Bound states of a waveguide junction with three leads

· ↑ · A · · ·
· B C D · · ↑
E F G H I J K
· · L · M · ↓
N O P · Q · ·
· R · · · · ·

The lettered columns are 3, 3, 3, 3, 2, 2 and 2 wide, and the rows, from the top, 3, 3, 3, 2, 3 and 2 high. Each arrow continues its row or column to infinity. With hard walls, bound the eigenvalues λₙ of −∇² below the continuum.

Bounds are rounded outwards (lower ones down, upper ones up). Gaps and binding energies come from the printed numbers.

The leads are 2 and 3 wide, so the continuum's edge is π²/9 = 1.096623. Hersch's method gives each shared border its own number p, and adds p∫ψ² over that border to the energy on one side and −p∫ψ² on the other, which changes nothing in total. Each piece then separates into intervals with these Robin coefficients at their ends (∞ at walls), and λ₁ is at least the lowest piece's level. The table gives each interval's two coefficients and its ground state, with rounded constants and coordinates measured within the piece, and adds up the exact levels, each rounded down.

piece | x ends: ground state | y ends: ground state | level ≥
A | (∞, ∞): sin(πx/3) | (−0.89, ∞): sinh(0.881(3−y)) | 1.096 − 0.777 = 0.319
B | (∞, −0.08): sin(0.467x) | (−0.1, 0.89): sin(0.308(3−y) + 0.33) | 0.218 + 0.094 = 0.312
C | (0.08, 0.06): cos(0.212x − 0.36) | (−0.01, ∞): sin(0.517(3−y)) | 0.044 + 0.267 = 0.311
D | (−0.06, ∞): sin(0.482(3−x)) | (−0.12, 0.89): sin(0.288(3−y) + 0.31) | 0.232 + 0.082 = 0.314
E | (∞, −0.89): sinh(0.881x) | (∞, ∞): sin(πy/3) | −0.777 + 1.096 = 0.319
F | (0.89, −0.27): sinh(0.144x + 0.16) | (∞, 0.1): sin(0.580y) | −0.021 + 0.336 = 0.315
G | (0.27, 0.27): cos(0.398x − 0.60) | (0.87, 0.01): sin(0.391y + 0.42) | 0.158 + 0.153 = 0.311
H | (−0.27, 0.67): sinh(0.185(3−x) + 0.28) | (∞, 0.12): sin(0.590y) | −0.035 + 0.348 = 0.313
I | (−0.67, 0.87): sinh(0.657(2−x) + 0.98) | (1.46, ∞): sin(0.868(3−y)) | −0.432 + 0.754 = 0.322
J | (−0.87, 0.64): cosh(0.878(2−x) + 0.93) | (∞, ∞): sin(πy/3) | −0.772 + 1.096 = 0.324
K | (−0.64, ∞): sinh(0.471(2−x)) | (1.47, 1.47): sin(0.737y + 0.46) | −0.223 + 0.543 = 0.320
L | (∞, ∞): sin(πx/3) | (0.54, −0.87): cosh(0.882y + 0.71) | 1.096 − 0.779 = 0.317
M | (∞, ∞): sin(πx/2) | (1.46, −1.46): exp(1.46y) | 2.467 − 2.132 = 0.335
N | (∞, −0.89): sinh(0.881x) | (∞, ∞): sin(πy/3) | −0.777 + 1.096 = 0.319
O | (0.89, −0.59): sinh(0.583x + 0.78) | (0.93, ∞): sin(0.809(3−y)) | −0.340 + 0.653 = 0.313
P | (0.59, ∞): sin(0.747(3−x)) | (∞, −0.54): sinh(0.484y) | 0.557 − 0.235 = 0.322
Q | (∞, ∞): sin(πx/2) | (∞, −1.46): sinh(1.46y) | 2.467 − 2.131 = 0.336
R | (∞, ∞): sin(πx/3) | (∞, −0.93): sinh(0.876y) | 1.096 − 0.767 = 0.329

The lead at B, with p = −0.89, has π²/9 − 0.89² ≥ 0.304 and the leads at K, with p = −1.47, have π²/4 − 1.47² ≥ 0.306. So λ₁ ≥ 0.304.

Cutting off a lead 1.5 widths down with a Robin wall of coefficient κ leaves a tail that costs at least its threshold minus κ². So λₙ is at least the smaller of that and the cut region's n-th level, which finite elements bound by Lehmann–Goerisch. The same functions, with tails that decay at the rate κ, give upper bounds. Binding is the edge minus the upper bound.

n | widest lead's κ | lower | upper | binding/edge | gap/binding
1 | 0.8711 | 0.337646 | 0.337649 | 69.2% | 0.00040%
2 | 0.6674 | 0.651026 | 0.651034 | 40.6% | 0.0018%
3 | 0.4795 | 0.866507 | 0.866586 | 21.0% | 0.034%
4 | 0.3919 | 0.942952 | 0.942975 | 14.0% | 0.015%
5 | 0.2769 | 1.01983 | 1.01990 | 7.00% | 0.091%

Neumann cuts at the arrows' tails (Robin ones in narrower leads) leave level 6 at or above 1.124, so exactly five levels lie below the edge. The maps give the trial probabilities in percent (uncertified), with the sign of ψ, or ± where both signs matter.

n = 1, with under 1% in the leads:
 ·  ·  · <1  ·  ·  ·
 · 10 25 10  ·  ·  ·
<1 11 32 11 <1 <1 <1
 ·  ·  1  · <1  ·  ·
<1 <1 <1  · <1  ·  ·
 · <1  ·  ·  ·  ·  ·

n = 2, with 1% in the leads:
  ·   ·   ·  +1   ·   ·   ·
  · −20  ±7 +20   ·   ·   ·
 −1 −20  ±7 +21  +2  <1  <1
  ·   ·  <1   ·  <1   ·   ·
 <1  <1  <1   ·  <1   ·   ·
  ·  <1   ·   ·   ·   ·   ·

n = 3, with under 1% in the leads:
  ·   ·   ·  <1   ·   ·   ·
  ·  −2  −2  −2   ·   ·   ·
 <1  <1  +6  <1  <1  <1  <1
  ·   ·  +8   ·  <1   ·   ·
 +5 +46 +23   ·  <1   ·   ·
  ·  +6   ·   ·   ·   ·   ·

n = 4, with 4% in the leads:
  ·   ·   ·  −2   ·   ·   ·
  · −13 −11 −13   ·   ·   ·
 <1  +3 +28  +3  <1  <1  <1
  ·   ·  +5   ·  <1   ·   ·
 −2 −13  −1   ·  <1   ·   ·
  ·  −2   ·   ·   ·   ·   ·

n = 5, with 2% in the leads:
  ·   ·   ·  <1   ·   ·   ·
  ·  +4  −7  ±2   ·   ·   ·
 +2  +6  −4 +21 +32 +15  +4
  ·   ·  <1   ·  +1   ·   ·
 <1  <1  <1   ·  <1   ·   ·
  ·  <1   ·   ·   ·   ·   ·